A trapped particle with a non-parabolic dispersion

(a) A particle in three dimensions has the energy K + 4r², with ħ = 1 and K = 16p⁶ + p², where p is the size of its momentum. Enclose its lowest level with angular momentum ℓ = 2, written 4E₀.
(b) As in (a), with K = 16p⁶ + 16p².
(c) As in (a), with K = 16p⁶ + 36p².

Bounds are rounded outwards (lower ones down, upper ones up). Gaps and percentages come from the rounded numbers as printed.

(a) In momentum space the trap acts as the kinetic energy and K as the potential. Renaming p as r and dividing by 4 gives H = −∇² + V. Here V = 4r⁶ + r²/4. Writing ψ = r²Yf(r), with Y a spherical harmonic, makes f a radial function in 7 dimensions, with ∇²f = f″ + 6f′/r and weight r⁶.

For real W(r), integrating ‖f′ + Wf‖² by parts gives H = A†A + U, with A = d/dr + W and U = V + div W − W², where div W = W′ + 6W/r (it is enough to treat f that vanish near r = 0). As A†A ≥ 0, E₀ ≥ inf U, and a number lies under U if the difference can be written with no negative term.

With W = ar, U = 4r⁶ + (1/4 − a²)r² + 7a, and inf U is largest near a = 3.50. For W = 7r/2,
  div W = 49/2 and W² = 49r²/4
  U = 4r⁶ − 12r² + 49/2
  U − 33/2 = 4r⁶ − 12r² + 8 = (r² − 1)²(4r² + 8) ≥ 0
so E₀ ≥ 33/2 = 16.5.

Upper bound. The mean energy of any trial state is at least E₀. The state f = e^(−ar²/2) has ⟨rⁿ⁺²⟩/⟨rⁿ⟩ = (n + 7)/(2a), and kinetic energy 7a/2. So ⟨H⟩ = 7a/2 + 693/(2a³) + 7/(8a), which has a minimum near a = 4.17, and a = 4 gives E₀ ≤ 14 + 693/128 + 7/32 = 2513/128 < 19.64.

A more flexible state does better. Take f = (1 + 11r²/4)φ with φ = e^(−11r²/4), so that f′/φ = −121r³/8. Averaging over the normalized φ², ⟨rⁿ⁺²⟩/⟨rⁿ⟩ = (n + 7)/11, so ⟨r²⟩ = 7/11, ⟨r⁴⟩ = 63/121, ⟨r⁶⟩ = 63/121, ⟨r⁸⟩ = 819/1331 and ⟨r¹⁰⟩ = 12285/14641. Then
  norm = ⟨121r⁴/16 + 11r²/2 + 1⟩ = 63/16 + 7/2 + 1 = 135/16
  kinetic = ⟨14641r⁶/64⟩ = 7623/64
  potential = ⟨121r¹⁰/4 + 22r⁸ + 377r⁶/64 + 11r⁴/8 + r²/4⟩ = 12285/484 + 1638/121 + 23751/7744 + 63/88 + 7/44 = 331919/7744
and E₀ ≤ (7623/64 + 331919/7744)/(135/16) < 19.20.

So 16.50 ≤ E₀ ≤ 19.20, a gap of 14% of the height above the bottom of the well. Numerically (uncertified) E₀ ≈ 19.106. On the same scale the lower bound misses it by 14%, and the upper bounds 19.64 and 19.20 by 2.8% and 0.49%.

(b) Here V = 4r⁶ + 4r².

With W = ar, U = 4r⁶ + (4 − a²)r² + 7a, and inf U is largest near a = 3.78. For W = 4r,
  div W = 28 and W² = 16r²
  U = 4r⁶ − 12r² + 28
  U − 20 = 4r⁶ − 12r² + 8 = (r² − 1)²(4r² + 8) ≥ 0
so E₀ ≥ 20.

Upper bound. The state f = e^(−ar²/2) has ⟨rⁿ⁺²⟩/⟨rⁿ⟩ = (n + 7)/(2a), and kinetic energy 7a/2. So ⟨H⟩ = 7a/2 + 693/(2a³) + 14/a, which has a minimum near a = 4.40, and a = 9/2 gives E₀ ≤ 63/4 + 308/81 + 28/9 = 7343/324 < 22.67.

A more flexible state does better. Take f = (1 + 4r²)φ with φ = e^(−3r²), so that f′/φ = 2r − 24r³. Averaging over the normalized φ², ⟨rⁿ⁺²⟩/⟨rⁿ⟩ = (n + 7)/12, so ⟨r²⟩ = 7/12, ⟨r⁴⟩ = 7/16, ⟨r⁶⟩ = 77/192, ⟨r⁸⟩ = 1001/2304 and ⟨r¹⁰⟩ = 5005/9216. Then
  norm = ⟨16r⁴ + 8r² + 1⟩ = 7 + 14/3 + 1 = 38/3
  kinetic = ⟨576r⁶ − 96r⁴ + 4r²⟩ = 231 − 42 + 7/3 = 574/3
  potential = ⟨64r¹⁰ + 32r⁸ + 68r⁶ + 32r⁴ + 4r²⟩ = 5005/144 + 1001/72 + 1309/48 + 14 + 7/3 = 6643/72
and E₀ ≤ (574/3 + 6643/72)/(38/3) = 20419/912 < 22.39.

So 20.00 ≤ E₀ ≤ 22.39, a gap of 11% of the height above the bottom of the well. Numerically (uncertified) E₀ ≈ 22.305. On the same scale the lower bound misses it by 10%, and the upper bounds 22.67 and 22.39 by 1.6% and 0.38%.

(c) Here V = 4r⁶ + 9r².

With W = ar, U = 4r⁶ + (9 − a²)r² + 7a, and inf U is largest near a = 4.18. For W = 4r,
  div W = 28 and W² = 16r²
  U = 4r⁶ − 7r² + 28
  U − 195/8 = 4r⁶ − 7r² + 29/8 = 4r²(r² − 3/4)² + 6(r² − 37/48)² + 23/384 ≥ 0
so E₀ ≥ 195/8 = 24.375.

Upper bound. The state f = e^(−ar²/2) has ⟨rⁿ⁺²⟩/⟨rⁿ⟩ = (n + 7)/(2a), and kinetic energy 7a/2. So ⟨H⟩ = 7a/2 + 693/(2a³) + 63/(2a), which has a minimum near a = 4.72, and a = 5 gives E₀ ≤ 35/2 + 693/250 + 63/10 = 6643/250 = 26.572.

A more flexible state does better. Take f = (1 + 2r²)φ with φ = e^(−3r²), so that f′/φ = −12r³ − 2r. Averaging over the normalized φ², ⟨rⁿ⁺²⟩/⟨rⁿ⟩ = (n + 7)/12, so ⟨r²⟩ = 7/12, ⟨r⁴⟩ = 7/16, ⟨r⁶⟩ = 77/192, ⟨r⁸⟩ = 1001/2304 and ⟨r¹⁰⟩ = 5005/9216. Then
  norm = ⟨4r⁴ + 4r² + 1⟩ = 7/4 + 7/3 + 1 = 61/12
  kinetic = ⟨144r⁶ + 48r⁴ + 4r²⟩ = 231/4 + 21 + 7/3 = 973/12
  potential = ⟨16r¹⁰ + 16r⁸ + 40r⁶ + 36r⁴ + 9r²⟩ = 5005/576 + 1001/144 + 385/24 + 63/4 + 21/4 = 10115/192
and E₀ ≤ (973/12 + 10115/192)/(61/12) = 25683/976 < 26.315.

So 24.375 ≤ E₀ ≤ 26.315, a gap of 7.4% of the height above the bottom of the well. Numerically (uncertified) E₀ ≈ 26.2648. On the same scale the lower bound misses it by 7.2%, and the upper bounds 26.572 and 26.315 by 1.2% and 0.19%.